Three lower bounds compared for a quadratic-plus-quartic potential on the line

(a) A particle on the line has H = −d²/dx² + V with V = 2x⁴ − x²/4 (ħ²/2m = 1). E₀ is its lowest energy among odd states. Bound E₀ by a solvable potential, by a factorization and by Temple's inequality.
(b) As in (a), with V = 2x⁴ − x²/2.

Bounds are rounded outwards (lower ones down, upper ones up), and energy variances are rounded up. Gaps, percentages and ratios of misses come from the rounded numbers as printed.

(a) Writing ψ = xf(|x|) makes f a radial function in 3 dimensions, with ∇²f = f″ + 2f′/x and weight x². Below, x stands for |x|.

The harmonic potential V₀ = 25x²/9 has levels eₙ = (5/3)(4n + 3). Since
  V − V₀ + 7/6 = 2x⁴ − 109x²/36 + 7/6 = 2(x² − 109/144)² + 215/10368 ≥ 0
min–max gives E₀ ≥ 5 − 7/6 = 23/6.

For real W(x), integrating ‖f′ + Wf‖² by parts gives H = A†A + U, with A = d/dx + W and U = V + div W − W², where div W = W′ + 2W/x (it is enough to treat f that vanish near x = 0). As A†A ≥ 0, E₀ ≥ inf U, and a number lies under U if the difference can be written with no negative term. With W = bx² + a, U = (2 − b²)x⁴ − (2ab + 1/4)x² + 4bx − a² + 2a/x, and inf U is largest near a = 0.659 and b = 1.38. For W = 11x²/8 + 5/8,
  div W = 11x/2 + 5/(4x) and W² = 121x⁴/64 + 55x²/32 + 25/64
  U = 7x⁴/64 − 63x²/32 + 11x/2 − 25/64 + 5/(4x)
  x(U − 273/64) = 7x⁵/64 − 63x³/32 + 11x²/2 − 149x/32 + 5/4 = (x − 2/3)²[(x − 2)²(7x/64 + 7/12) + 7x/96 + 95/256] + (2075/6912)(x − 2/5)² ≥ 0
so E₀ ≥ 273/64 > 4.265.

Let E₁ be the next level in this sector. The harmonic potential V₀ = 4x² has levels eₙ = 2(4n + 3). Since
  V − V₀ + 7/3 = 2x⁴ − 17x²/4 + 7/3 = 2(x² − 17/16)² + 29/384 ≥ 0
min–max gives E₁ ≥ 14 − 7/3 = 35/3. If E₁ ≥ ρ, then (H − E₀)(H − ρ) ≥ 0, so a state of mean energy η < ρ and variance σ² gives Temple's bounds η − σ²/(ρ − η) ≤ E₀ ≤ η.

For f = (1 + x²)φ with φ = e^(−3x²/2), (H − 5)f = (2x⁶ − 29x⁴/4 + 27x²/4 − 2)φ. Averaging over the normalized φ², ⟨xⁿ⁺²⟩/⟨xⁿ⟩ = (n + 3)/6, so ⟨x²⟩ = 1/2, ⟨x⁴⟩ = 5/12, ⟨x⁶⟩ = 35/72, ⟨x⁸⟩ = 35/48, ⟨x¹⁰⟩ = 385/288 and ⟨x¹²⟩ = 5005/1728. Then
  ‖f‖² = ⟨x⁴ + 2x² + 1⟩ = 5/12 + 1 + 1 = 29/12
  (f, (H − 5)f) = ⟨2x⁸ − 21x⁶/4 − x⁴/2 + 19x²/4 − 2⟩ = 35/24 − 245/96 − 5/24 + 19/8 − 2 = −89/96
  ‖(H − 5)f‖² = ⟨4x¹² − 29x¹⁰ + 1273x⁸/16 − 847x⁶/8 + 1193x⁴/16 − 27x² + 4⟩ = 5005/432 − 11165/288 + 44555/768 − 29645/576 + 5965/192 − 27/2 + 4 = 6451/6912
so η = 5 + (−89/96)/(29/12) = 1071/232 and σ² = (6451/6912)/(29/12) − (89/232)² < 0.24. Thus E₀ ≥ 1071/232 − 0.24/(35/3 − 1071/232) > 4.582.

So 4.582 ≤ E₀ ≤ 4.617, a gap of 0.76% of the height above the bottom of the well (4.61). Numerically (uncertified) E₀ ≈ 4.6066. On the same scale the lower bounds 3.833, 4.265 and 4.582 miss it by 17%, 7.4% and 0.53%, and the upper by 0.23%. Here Temple's inequality comes 0.3416/0.0246 ≈ 14 times closer than the factorization.

(b) The harmonic potential V₀ = 9x²/4 has levels eₙ = (3/2)(4n + 3). Since
  V − V₀ + 19/20 = 2x⁴ − 11x²/4 + 19/20 = 2(x² − 11/16)² + 3/640 ≥ 0
min–max gives E₀ ≥ 9/2 − 19/20 = 71/20.

With W = bx² + a, U = (2 − b²)x⁴ − (2ab + 1/2)x² + 4bx − a² + 2a/x, and inf U is largest near a = 0.617 and b = 1.38. For W = 34x²/25 + 3/5,
  div W = 136x/25 + 6/(5x) and W² = 1156x⁴/625 + 204x²/125 + 9/25
  U = 94x⁴/625 − 533x²/250 + 136x/25 − 9/25 + 6/(5x)
  x(U − 103/25) = 94x⁵/625 − 533x³/250 + 136x²/25 − 112x/25 + 6/5 = (x − 2/3)²[(x − 2)²(94x/625 + 27/40) + 1907x²/15000 + 74x/625] + 91x³/1875 + 367x²/33750 ≥ 0
so E₀ ≥ 103/25 = 4.12.

The harmonic potential V₀ = 4x² has levels eₙ = 2(4n + 3). Since
  V − V₀ + 81/32 = 2x⁴ − 9x²/2 + 81/32 = 2(x² − 9/8)² ≥ 0
min–max gives E₁ ≥ 14 − 81/32 = 367/32 > 11.

For f = (1 + x²)φ with φ = e^(−3x²/2), (H − 4)f = (2x⁶ − 15x⁴/2 + 15x²/2 − 1)φ. Averaging over the normalized φ², ⟨xⁿ⁺²⟩/⟨xⁿ⟩ = (n + 3)/6, so ⟨x²⟩ = 1/2, ⟨x⁴⟩ = 5/12, ⟨x⁶⟩ = 35/72, ⟨x⁸⟩ = 35/48, ⟨x¹⁰⟩ = 385/288 and ⟨x¹²⟩ = 5005/1728. Then
  ‖f‖² = ⟨x⁴ + 2x² + 1⟩ = 5/12 + 1 + 1 = 29/12
  (f, (H − 4)f) = ⟨2x⁸ − 11x⁶/2 + 13x²/2 − 1⟩ = 35/24 − 385/144 + 13/4 − 1 = 149/144
  ‖(H − 4)f‖² = ⟨4x¹² − 30x¹⁰ + 345x⁸/4 − 233x⁶/2 + 285x⁴/4 − 15x² + 1⟩ = 5005/432 − 1925/48 + 4025/64 − 8155/144 + 475/16 − 15/2 + 1 = 1603/1728
so η = 4 + (149/144)/(29/12) = 1541/348 and σ² = (1603/1728)/(29/12) − (149/348)² < 0.201. Thus E₀ ≥ 1541/348 − 0.201/(11 − 1541/348) > 4.3975.

So 4.3975 ≤ E₀ ≤ 4.4282, a gap of 0.69% of the height above the bottom of the well (4.45). Numerically (uncertified) E₀ ≈ 4.42208. On the same scale the lower bounds 3.5500, 4.1200 and 4.3975 miss it by 20%, 6.8% and 0.55%, and the upper by 0.14%. Here Temple's inequality comes 0.30208/0.02458 ≈ 12 times closer than the factorization.